A particle in a polyiamond of 45 triangles

·· ·· ·· ·· ·· ▲A ·· ·· ·· ·· ·· ··
·· ·· ·· ▼B ▲C ▼D ▲E ▼F ▲G ▼H ·· ··
·· ·· ▼I ▲J ▼K ▲L ▼M ▲N ▼O ▲P ▼Q ▲R
▲S ·· ▲T ▼U ▲V ▼W ▲X ▼Y ▲Z ▼a ▲b ▼c
▼d ▲e ▼f ▲g ▼h ▲i ▼j ▲k ▼l ▲m ▼n ··
·· ·· ·· ▼o ▲p ▼q ▲r ▼s ·· ·· ·· ··

These equilateral triangles of side 1 are joined along their common edges. Bound the lowest eigenvalue λ₁ of the continuum −∇² with hard walls. How fast do the bounds converge?

Bounds are rounded outwards (lower ones down, upper ones up), and the tabulated levels μ are rounded down. Gaps and errors come from the printed numbers.

The area is 45√3/4, so Faber–Krahn gives λ₁ ≥ 0.9324. Along the three lattice directions, chord lengths ℓ are at most (6, 5, 5) in j; (5, 5, 5) in K, L, M, N, W, X and Y; (6, 5, 4) in h, i, k and l. Each chord costs at least π²/ℓ², |∇ψ|² is 2/3 of the three squared derivatives' sum, and no triangle, listed or not, has a smaller Σ1/ℓ² than the first, so λ₁ ≥ (2π²/3)(1/36 + 1/25 + 1/25) ≥ 0.7091.

Crouzeix–Raviart functions are linear on each triangle and match only at edge midpoints. Their lowest level μ obeys μu = 16u − 4s, where s sums u over the other edges of an edge's two triangles. By Collatz–Wielandt, the largest s/u for any positive u on the 56 inner edges bounds μ from below:

edge | u | s | s/u ≤
AD | 22 | 38 + 44 = 82 | 3.728
BC | 24 | 38 + 52 = 90 | 3.750
CD | 38 | 22 + 24 + 52 + 44 = 142 | 3.737
CK | 52 | 24 + 38 + 55 + 75 = 192 | 3.693
DE | 44 | 22 + 38 + 37 + 66 = 163 | 3.705
EF | 37 | 44 + 66 + 28 = 138 | 3.730
EM | 66 | 44 + 37 + 84 + 83 = 248 | 3.758
FG | 28 | 37 + 20 + 47 = 104 | 3.715
GH | 20 | 28 + 47 = 75 | 3.750
GO | 47 | 28 + 20 + 73 + 54 = 175 | 3.724
IJ | 28 | 55 + 50 = 105 | 3.750
JK | 55 | 52 + 28 + 50 + 75 = 205 | 3.728
JU | 50 | 28 + 55 + 37 + 66 = 186 | 3.720
KL | 75 | 52 + 55 + 84 + 91 = 282 | 3.760
LM | 84 | 66 + 75 + 91 + 83 = 315 | 3.750
LW | 91 | 75 + 84 + 87 + 96 = 342 | 3.759
MN | 83 | 66 + 84 + 73 + 89 = 312 | 3.760
NO | 73 | 47 + 83 + 89 + 54 = 273 | 3.740
NY | 89 | 83 + 73 + 95 + 83 = 334 | 3.753
OP | 54 | 47 + 73 + 31 + 51 = 202 | 3.741
PQ | 31 | 54 + 51 + 11 = 116 | 3.742
Pa | 51 | 54 + 31 + 64 + 41 = 190 | 3.726
QR | 11 | 31 + 8 = 39 | 3.546
Rc | 8 | 11 + 19 = 30 | 3.750
Sd | 2 | 5 | 2.500
TU | 37 | 50 + 23 + 66 = 139 | 3.757
Tf | 23 | 37 + 16 + 32 = 85 | 3.696
UV | 66 | 50 + 37 + 87 + 73 = 247 | 3.743
VW | 87 | 91 + 66 + 73 + 96 = 326 | 3.748
Vh | 73 | 66 + 87 + 53 + 67 = 273 | 3.740
WX | 96 | 91 + 87 + 95 + 88 = 361 | 3.761
XY | 95 | 89 + 96 + 88 + 83 = 356 | 3.748
Xj | 88 | 96 + 95 + 73 + 67 = 331 | 3.762
YZ | 83 | 89 + 95 + 64 + 63 = 311 | 3.747
Za | 64 | 51 + 83 + 63 + 41 = 238 | 3.719
Zl | 63 | 83 + 64 + 54 + 36 = 237 | 3.762
ab | 41 | 51 + 64 + 19 + 20 = 154 | 3.757
bc | 19 | 8 + 41 + 20 = 69 | 3.632
bn | 20 | 41 + 19 + 15 = 75 | 3.750
de | 5 | 2 + 16 = 18 | 3.600
ef | 16 | 23 + 5 + 32 = 60 | 3.750
fg | 32 | 23 + 16 + 53 + 27 = 119 | 3.719
gh | 53 | 73 + 32 + 27 + 67 = 199 | 3.755
go | 27 | 32 + 53 + 14 = 99 | 3.667
hi | 67 | 73 + 53 + 73 + 51 = 250 | 3.732
ij | 73 | 88 + 67 + 51 + 67 = 273 | 3.740
iq | 51 | 67 + 73 + 24 + 25 = 189 | 3.706
jk | 67 | 88 + 73 + 54 + 37 = 252 | 3.762
kl | 54 | 63 + 67 + 37 + 36 = 203 | 3.760
ks | 37 | 67 + 54 + 17 = 138 | 3.730
lm | 36 | 63 + 54 + 15 = 132 | 3.667
mn | 15 | 20 + 36 = 56 | 3.734
op | 14 | 27 + 24 = 51 | 3.643
pq | 24 | 51 + 14 + 25 = 90 | 3.750
qr | 25 | 51 + 24 + 17 = 92 | 3.680
rs | 17 | 37 + 25 = 62 | 3.648

So μ ≥ 16 − 4×79/21 = 20/21, from Zl. Liu's bound 1/λ₁ ≤ 1/μ + (0.1893h)² allows for what such functions miss on triangles of side h. With h = 1 it gives λ₁ ≥ 0.9209. From above, take a continuous piecewise linear ψ with these values on the lattice with h = 1/2, where dots lie on the wall:

                         ·
                       ·   ·
             ·   ·   ·   2   ·   ·   ·   ·   ·
               ·   2   5   6   6   4   2   ·
         ·   ·   ·   7  10  11  10   7   ·   ·   ·
           ·   3   8  13  15  15  13   8   4   2   ·
     ·       ·   7  13  17  18  17  14   9   5   2   ·
   ·   ·   ·   6  12  17  19  19  16  12   7   3   ·
 ·   0   ·   4   9  14  17  18  16  12   8   4   ·
   ·   0   2   5  10  13  15  13  10   6   3   ·
     ·   ·   ·   5   8  10  10   7   ·   ·   ·
               ·   3   5   5   4   ·
                 ·   ·   ·   ·   ·

With Σψ² = 7200 and Σψψ′ = 20003 over neighbouring pairs, λ₁ ≤ 32(21600 − 20003)/(21600 + 20003) ≤ 1.229. On finer meshes, the same two methods give:

h | edges | μ | lower | upper | gap/upper | time
1/2 | 247 | 1.1053 | 1.0944 | 1.2187 | 10% | 20 ms
1/4 | 1034 | 1.135434 | 1.13255 | 1.17669 | 3.8% | 30 ms
1/8 | 4228 | 1.14688 | 1.14614 | 1.16250 | 1.4% | 0.1 s
1/16 | 17096 | 1.1513106 | 1.151125 | 1.157401 | 0.54% | 1.4 s (also bounding λ₂ to λ₅)

Given λ₂ ≥ 2.59 from the last mesh, Lehmann–Goerisch with 3853 quartic functions narrows this to 1.154233 ≤ λ₁ ≤ 1.154258.

Against λ₁ ≈ 1.154246, halving h divides the lower bound's error by 2.76, 2.68 and 2.60 in turn, and the upper bound's by 2.87, 2.72 and 2.62. The widest corners are 300°, where ψ grows as r^(3/5), so the factor should tend to 2^(6/5) = 2.30 rather than 4.